Classical Heisenberg spins on the triangular lattice, with J₁, J₃ and J₅

The infinite triangular lattice consists of the integer points (x, y), with metric R² = x² + xy + y². Each site has a classical unit vector S in three dimensions, and H = Σ J Sᵢ·Sⱼ, counting each pair once, with couplings labelled by symmetry class.

class | R² | example | pairs per site
1 | 1 | (0,0) to (1,0) | 3
3 | 4 | (0,0) to (2,0) | 3
5 | 9 | (0,0) to (3,0) | 3

Bound the ground-state energy per site, E₀, for (J₁, J₃, J₅) = (5, −5, 1), (3, 2, 1), (−10, 8, −5) and (−10, 1, 7).

Decimal bounds are rounded outwards (lower ones down, upper ones up). Gaps come from the printed bounds.

The Luttinger–Tisza method relaxes |S| = 1 on every site to ⟨|S|²⟩ = 1 on average. The energy is then a quadratic form in Fourier modes, so E₀ ≥ min λ(k), where λ is Λ = ½ Σ J e^(ik·r), summed over the separations r. Here k·r = ux + vy.
Λ = J₁(cos u + cos(u−v) + cos v) + J₃(cos 2u + cos(2u−2v) + cos 2v) + J₅(cos 3u + cos(3u−3v) + cos 3v)

Symmetric points of the zone give:
k₁ = (0°, 0°): 3J₁ + 3J₃ + 3J₅
k₂ = (180°, 0°): 3J₃ − J₁ − J₅
k₃ = (−120°, 120°): (6J₅ − 3J₁ − 3J₃)/2

For (5, −5, 1), in terms of each class's mean C = ⟨Sᵢ·Sⱼ⟩, the energy per site is E = 15C₁ − 15C₃ + 3C₅ ≥ −33. A squared sum of the spins a, b, c, … of a cluster is never negative, and averaging it over the cluster's symmetry images constrains these means. Brackets give the classes of its pairs. Elaborate squares can do better than simple ones, but are listed only where they match the best bound from λ.
On the straight row a (−1,0), b (0,0), c (1,0), d (2,0) [ab, bc, cd in class 1; ac, bd in 3; ad in 5], ⟨|b + c − a − d|²⟩ = 4 − 2C₁ − 4C₃ + 2C₅, so L₁ = 2 − C₁ − 2C₃ + C₅ ≥ 0.
On the 5-site cluster a (1,−1), b (0,0), c (1,0), d (2,0), e (0,1) [ab, ac, bc, be, cd, ce in 1; ad, ae, de in a further class 2, with R² = 3; bd in 3], ⟨|2a + 3b + 2c − d + 2e|²⟩ = 22 + 48C₁ − 6C₃, so L₂ = 11 + 24C₁ − 3C₃ ≥ 0. So E + 21 = 3L₁ + (3/4)L₂ + (27/4)(1 − C₃) ≥ 0.
In floating point, λ = 3, −21, 3 at the symmetric points. The least found is −21, at k₂.
Collinear spins at azimuth k·r on the site at r, with k = (180°, 0°), all at polar angle 90° (as whenever none is given), have C = (−1/3, 1, −1/3) and E = −21. So E₀ = −21. Relative to the size of the upper bound, the gaps were 57% (bonds) and 0 (squares). The lower bound used only ⟨|S|²⟩ = 1, so it holds for every mode. The uniform mode has eigenvalue 3, so at magnetization M, E ≥ −21 + 24M², and a field h ≥ 48, which adds −hM, saturates the spins.

For (3, 2, 1), E = 9C₁ + 6C₃ + 3C₅ ≥ −18.
On the sites of L₁, ⟨|a + b + c + d|²⟩ = 4 + 6C₁ + 4C₃ + 2C₅, so L₃ = 2 + 3C₁ + 2C₃ + C₅ ≥ 0. So E + 6 = 3L₃ ≥ 0.
Here λ = 18, 2, −9/2 at the symmetric points. A numerical search suggests the line k = (2q, q). Along it, with t = cos q, λ = 32t⁶ − 32t⁴ + 8t³ + 16t² − 6, which is least at t = 0. The least found is −6, at k = (180°, 90°).
Coplanar spins with k = (180°, 90°) have C = (−1/3, −1/3, −1/3) and E = −6. So E₀ = −6. The gaps were 200% (bonds) and 0 (squares).

For (−10, 8, −5), E = −30C₁ + 24C₃ − 15C₅ ≥ −69.
On the sites of L₁, ⟨|a − b + c − d|²⟩ = 4 − 6C₁ + 4C₃ − 2C₅, so L₄ = 2 − 3C₁ + 2C₃ − C₅ ≥ 0.
On (0,0), (2,0), (0,2) [all pairs in class 3], ⟨|a + b + c|²⟩ = 3 + 6C₃, so L₅ = 1 + 2C₃ ≥ 0. So E + 27 = 10L₄ + 2L₅ + 5(1 − C₅) ≥ 0.
Here λ = −21, 39, −12 at the symmetric points. A numerical search suggests the line k = (q, 0). Along it, with t = cos q, λ = −40t³ + 32t² + 10t − 23, which is least at t = −0.1263. The least found is −23.6720, at k = (97.3°, 0°). A grid of N steps along each reciprocal period misses at most B(2π/N)²/8, where B sums bounds on Λ's second derivatives in those phases. With B = 348, the grids N = 8, 64, 8192 (refined only where needed, in interval arithmetic) have the least λ = −23, −23.6351, −23.67196, and so prove E₀ ≥ −49.9, −24.06, −23.6720.
Coplanar spins with k = (97.3°, 0°) have C = (0.248624, −0.311806, 0.581992) and E ≤ −23.6719. So −23.6720 ≤ E₀ ≤ −23.6719. The gaps were 191% (bonds), 14% (squares) and 0.00042% (Luttinger–Tisza, all from the grid and rounding).

For (−10, 1, 7), E = −30C₁ + 3C₃ + 21C₅ ≥ −54.
On (0,0), (1,0), (3,0) [ab in 1; bc in 3; ac in 5], L₆ = ⟨|a − b + c|²⟩ = 3 − 2C₁ − 2C₃ + 2C₅ ≥ 0.
On (0,0), (1,0), (2,0) [ab, bc in 1; ac in 3], ⟨|2b − a − c|²⟩ = 6 − 8C₁ + 2C₃, so L₇ = 3 − 4C₁ + C₃ ≥ 0.
On (0,0), (3,0), (0,3) [all pairs in class 5], ⟨|a + b + c|²⟩ = 3 + 6C₅, so L₈ = 1 + 2C₅ ≥ 0. So E + 339/10 = (9/5)L₆ + (33/5)L₇ + (87/10)L₈ ≥ 0.
Here λ = −6, 6, 69/2 at the symmetric points. A numerical search suggests the line k = (2q, q). Along it, with t = cos q, λ = 224t⁶ − 328t⁴ + 56t³ + 102t² − 62t + 2, which is least at t = 0.8276. The least found is −29.6035, at k = (68.3°, 34.1°). With B = 308, the grids N = 8, 64, 8192 have the least λ = −26.0416, −29.5964, −29.6035, and so prove E₀ ≥ −49.8, −29.97, −29.6036.
Coplanar spins with k = (68.3°, 34.1°) have C = (0.6749626, 0.0043059, −0.4460725) and E ≤ −29.6034. So −29.6036 ≤ E₀ ≤ −29.6034. The gaps were 82% (bonds), 15% (squares) and 0.00068% (Luttinger–Tisza, all from the grid and rounding).